Entropy of a four-state model with exclusions up to second neighbours on the square lattice

Each site of the infinite square lattice is in one of the states a, b, c, d. Horizontal, vertical and diagonal neighbours may not form the pairs bd, cc or dd, in either order. All allowed configurations have weight 1. Bound κ = lim Z^(1/N), where Z sums these weights on a rectangle of N sites with free boundaries. The entropy per site is ln κ.

Bounds are rounded outwards (lower ones down, upper ones up), and the gaps between them come from the printed numbers.

Let λₙ and μₙ be the growth factors of Z per row on an open strip and on a cylinder, with rows of n sites. Building Z column by column instead uses a matrix S that is symmetric, because the weights are mirror symmetric. Rayleigh's principle for S, with half of a strip as trial vector, gives κ^(n−m) ≥ λₙ/λₘ for odd m < n, and tr Sⁿ gives κⁿ ≤ μₙ for even n (Calkin–Wilf).

Each growth factor is the top eigenvalue of a transfer matrix T. Rows equivalent under spatial symmetry form one class, as do those joined by a slash, which continue alike. Entry (i, j) sums the weights of all rows of class j that can follow one of class i. Rows that are forbidden, or that nothing can follow, are left out.

Strip of 1, on a, b, c, d: T = [1 1 1 1; 1 1 1 0; 1 1 0 1; 1 0 1 0] has the characteristic factor x⁴ − 2x³ − 4x² + x + 1, so λ₁ ≈ 3.1401.
Strip of 2, on aa, ab/bb, ac, ad, bc, cd: T = [1 3 2 2 2 2; 1 3 2 0 2 0; 1 3 0 2 0 0; 1 0 2 0 0 0; 1 3 0 0 0 0; 1 0 0 0 0 0] maps (27, 23, 17, 9, 14, 4) to (184, 158, 114, 61, 96, 27), so 114/17 ≤ λ₂ ≤ 158/23. Numerically, λ₂ ≈ 6.8247. Closing it changes nothing, so μ₂ = λ₂.
Strip of 3, on aaa, aab, aac, aad, aba/abb/bab/bbb, abc/bbc, aca/cac, acb, acd, ada/dad, adc, bac, bad, bcb/cbc, bcd, cad, cdc/dcd: T = [1 2 2 2 5 4 2 2 2 2 2 2 2 2 2 2 2; 1 2 2 1 5 4 2 2 1 0 0 2 1 2 1 1 0; 1 2 1 2 5 2 0 0 0 2 1 1 2 0 0 1 0; 1 1 2 1 0 0 2 1 1 0 0 1 0 0 0 1 0; 1 2 2 0 5 4 2 2 0 0 0 2 0 2 0 0 0; 1 2 1 0 5 2 0 0 0 0 0 1 0 0 0 0 0; 1 2 0 2 5 0 0 0 0 2 0 0 2 0 0 0 0; 1 2 0 1 5 0 0 0 0 0 0 0 1 0 0 0 0; 1 1 0 1 0 0 0 0 0 0 0 0 0 0 0 0 0; 1 0 2 0 0 0 2 0 0 0 0 0 0 0 0 0 0; 1 0 1 0 0 0 0 0 0 0 0 0 0 0 0 0 0; 1 2 1 1 5 2 0 0 0 0 0 1 1 0 0 1 0; 1 1 2 0 0 0 2 1 0 0 0 1 0 0 0 0 0; 1 2 0 0 5 0 0 0 0 0 0 0 0 0 0 0 0; 1 1 0 0 0 0 0 0 0 0 0 0 0 0 0 0 0; 1 1 1 1 0 0 0 0 0 0 0 1 0 0 0 1 0; 1 0 0 0 0 0 0 0 0 0 0 0 0 0 0 0 0] maps (292, 261, 191, 101, 243, 157, 147, 129, 38, 56, 28, 172, 89, 118, 32, 63, 17) to (5019, 4494, 3289, 1732, 4171, 2706, 2521, 2219, 654, 968, 483, 2959, 1530, 2029, 553, 1080, 292), so 1080/63 ≤ λ₃ ≤ 968/56. Numerically, λ₃ ≈ 17.192.
Cylinder of 3, on aaa, aab/abb/bbb, aac, aad, abc/bbc, acd: T = [1 7 3 3 9 6; 1 7 3 0 9 0; 1 7 0 3 0 0; 1 0 3 0 0 0; 1 7 0 0 0 0; 1 0 0 0 0 0] maps (295, 276, 162, 53, 151, 20) to (4351, 4072, 2386, 781, 2227, 295), so 2386/162 ≤ μ₃ ≤ 4072/276. Numerically, μ₃ ≈ 14.750.

Each eigenvalue lies between a Rayleigh quotient and the largest ratio (Tv)ᵢ/vᵢ of a positive vector (Collatz–Wielandt), and what follows uses those enclosures unrounded, or the exact values. The table takes the best m, and gives the least gap so far in ln κ over the entropy, Δ ≈ 0.905 per site. The time at n = 5 includes finding μ₅.
n | m | κ ≥ | κ ≤ | gap/Δ | time
2 | 1 | 2.1733 | 2.6125 | 20% | <0.01 s
3 | 1 | 2.3398 | – | 12% | <0.01 s
4 | 3 | 2.4490 | 2.4795 | 1.4% | <0.01 s
5 | 3 | 2.4636 | – | 0.71% | 0.01 s
6 | 5 | 2.4702 | 2.4735 | 0.15% | 0.04 s
7 | 5 | 2.4720 | – | 0.067% | 0.04 s
8 | 7 | 2.47246 | 2.47294 | 0.021% | 1 s
9 | 7 | 2.47274 | – | 0.0089% | 1 s

Parity matters here: λ₃/λ₂ = 2.519 exceeds κ and μ₃^(1/3) = 2.452 is below κ. The trial vector may also weight the states a, b, c, d along each side of the strip: (4, 4, 2, 1) lifts √(λ₃/λ₁) from 2.3398 to 2.4697, and (5, 5, 3, 1) lifts √(λ₅/λ₃) from 2.46368 to 2.47282.

Altogether 2.47282 ≤ κ ≤ 2.47294, so 0.905359 ≤ ln κ ≤ 0.905408. With activities exp(∓0.02) for state a, μ₈ gives κ ≤ 2.45065 and κ ≤ 2.49568. By convexity, with κ ≥ 2.47282, its share ρ of the sites obeys 0.4502 ≤ ρ ≤ 0.4602.